O(8) quantum rotors on the four-dimensional hypercubic lattice

Each site of the infinite four-dimensional hypercubic lattice has a unit vector n with 8 components, whose squared angular momentum L² has levels l(l + 6). A site has 8 neighbours.
H = ½ Σ L_i² − 16 Σ_⟨ij⟩ n_i·n_j.
Bound the ground-state energy per site, e.

Bounds are rounded outwards (lower ones down, upper ones up). Gaps come from the printed bounds.

Write the coupling as −64n·γn, where the matrix γ has 1/8 on bonds. Then −1 ≤ γ ≤ 1, and dropping L² gives e ≥ −64. Next give each bond the share |γ_ij| of its ends' kinetic energy. Its ground state is rotation invariant, and there it is |γ_ij| times the pendulum L² − 128 cos θ, with cos θ = n_i·n_j, which is tridiagonal on the zonal harmonics C_l, since cos θ C_l = ((l + 6)C_(l+1) + l C_(l−1))/(2l + 6). Its off-diagonal entries are negative, so putting any positive numbers in place of the C_l bounds it by the least ratio of a row's value to its C_l. Successive ratios C_l/C_(l−1) = 0.625, 0.55, 0.485, 0.429, 0.382, 0.344, 0.329, 0.421, 1, 1, … give at least −80.24. The shares add up to ½ per site, so e ≥ −40.120.

Completing a square gives L_i² ≥ div F_i − F_i² for any tangent field F_i. For a matrix B = b(γ), let F_i be the part of (Bn)_i tangent to the sphere, and s = n_i·(Bn)_i. Then L_i² ≥ 7(B_ii − s) + s² − (Bn)_i², and s² − 7s ≥ −49/4. What is left of H is a quadratic form in unit vectors, which its extreme eigenvalue bounds, so
e ≥ (7/2) tr b − 49/8 − ½ max(b² + 128γ),
with the trace taken per site and the maximum over −1 ≤ γ ≤ 1. Closed walks give tr γ² = 8/8² = 1/8, tr γ⁴ = 168/8⁴ and tr γ⁶ = 5120/8⁶, while tr γ = tr γ³ = tr γ⁵ = 0.
b = 9.05 − 7.07γ has tr b = 9.05 and b² + 128γ = 81.9025 + 0.033γ + 49.9849γ² ≤ 131.921, so e ≥ −40.411.
b = 11.28 − 6.4γ − 4.34γ² has tr b = 10.7375 and b² + 128γ = 127.2384 − 16.384γ − 56.9504γ² + 55.552γ³ + 18.8356γ⁴ ≤ 128.293, so e ≥ −32.691.
b = 11.32 − 5.65γ − 3.15γ² − 2.18γ³ has tr b = 10.92625 and b² + 128γ = 128.1424 + 0.084γ − 39.3935γ² − 13.7602γ³ + 34.5565γ⁴ + 13.734γ⁵ + 4.7524γ⁶ ≤ 128.143, so e ≥ −31.955.
The spherical model's b = √(128 − 128γ) has tr b ≥ 11.1092 by Gauss quadrature, so e ≥ −31.243, which is the spin-wave energy less 49/8, but for rounding and the error of that quadrature.

From above, independent rotors with |ψ|² = exp(κ cos θ) have ⟨cos θ⟩ = m(κ) = I₄(κ)/I₃(κ) and energy (7/8)κm − 64m². At κ = 19, m = 0.82851 and e ≤ −30.157. If |ψ|² is the distribution of the directions of correlated Gaussian vectors, the bound is only −27.812.

The table collects the lower bounds, by the degree of b. Gaps to −30.157 are relative to the best trial state's |e|, 30.157.
method | e ≥ | gap | seconds
single bonds | −40.120 | 33% | –
degree 1 | −40.411 | 34% | 0.005
degree 2 | −32.691 | 8.4% | 0.007
degree 3 | −31.955 | 6.0% | 0.008
degree 5 | −31.372 | 4.0% | 0.02
degree 8 | −31.261 | 3.7% | 0.09
square root | −31.243 | 3.6% | 0.09
So −31.243 ≤ e ≤ −30.157. Second-order perturbation theory gives −(4 × 256)/56 ≈ −18.286, above a trial state. Spin waves give −64 + 7/2 × 11.111 ≈ −25.11, above a trial state.
The structure factor S(k) averages to n² = 1 over the zone. For k ≠ 0, reflection positivity caps each component's susceptibility at 1/ε, with ε = 128(1 − γ(k)), and its double commutator with H is 7/8. So S(k) ≤ ½√(56/ε), whose average is at most ½√56 × 0.0946. The rest, at least 0.64, must sit at k = 0, which proves long-range order.

With the coupling scaled, and the better lower bound's gap relative to the size of the upper bound:
factor | e ≥ (bonds) | e ≥ (square root) | e ≤ | state | gap
1/8 | −1.920 | −0.379 | −0.254 | Gaussian | 49%
1/4 | −5.97 | −2.69 | −2.07 | product | 30%
1/2 | −16.25 | −10.64 | −9.78 | product | 8.8%
2 | −92.56 | −79.14 | −77.73 | product | 1.8%
4 | −204.24 | −184.37 | −182.50 | product | 1.0%
16 | −916.80 | −874.60 | −871.30 | product | 0.38%